Bounds without integrals for a soft Coulomb potential in two dimensions

A particle in two dimensions has H = −∇² + V with V = −2/√(1 + r²) (ħ²/2m = 1). E₀ is its lowest energy. Enclose E₀ between the extremes of local energies.

The ground state has no node, so work among radial states. Here ∇²ψ = ψ″ + ψ′/r, with weight r. Put y = 1/√(1 + r²) ∈ (0, 1], so that y′ = −ry³, r² = 1/y² − 1 and V = −2y.

The positive function φ = exp(−∫W dr) has the local energy U = Hφ/φ = V + div W − W², where div W = W′ + W/r. Barta's inequality gives E₀ ≥ inf U. If φ has finite energy, its energy is an average of U, so E₀ ≤ sup U too.

With W = r(ay + by²), U = −a² + (−2ab + a − 2)y + (a² − b²)y² + (2ab + a)y³ + (b² + 2b)y⁴, and inf U is largest near a = 0.846 and b = −0.285. For W = r(21y/25 − 7y²/25),
  div W = 21y/25 + 21y³/25 − 14y⁴/25 and W² = 441/625 − 294y/625 − 392y²/625 + 294y³/625 − 49y⁴/625
  U = −441/625 − 431y/625 + 392y²/625 + 231y³/625 − 301y⁴/625
  U + 22/25 = (1 − y)[(y − 1/2)²(2527/5000 + 301y/625) + (441/5000)(y − 31/42)²] ≥ 0
so E₀ ≥ −22/25 = −0.88.

The same form can make sup U small instead. For W = r(11y/12 − 5y²/12),
  div W = 11y/12 + 11y³/12 − 5y⁴/6 and W² = 121/144 − 55y/72 − 2y²/3 + 55y³/72 − 25y⁴/144
  U = −121/144 − 23y/72 + 2y²/3 + 11y³/72 − 95y⁴/144
  −21/25 − U = y(y − 2/3)²(97/135 + 95y/144) + (1/120)y(y − 1/9)² + 1/3600 ≥ 0
so E₀ ≤ −21/25 = −0.84. Here W → 11/12 as r → ∞, so φ decays.

So −0.880 ≤ E₀ ≤ −0.840, a gap of 4.6% of the binding energy. Numerically (uncertified) E₀ ≈ −0.8677. On the same scale the lower bound misses it by 1.4%, and the upper by 3.2%.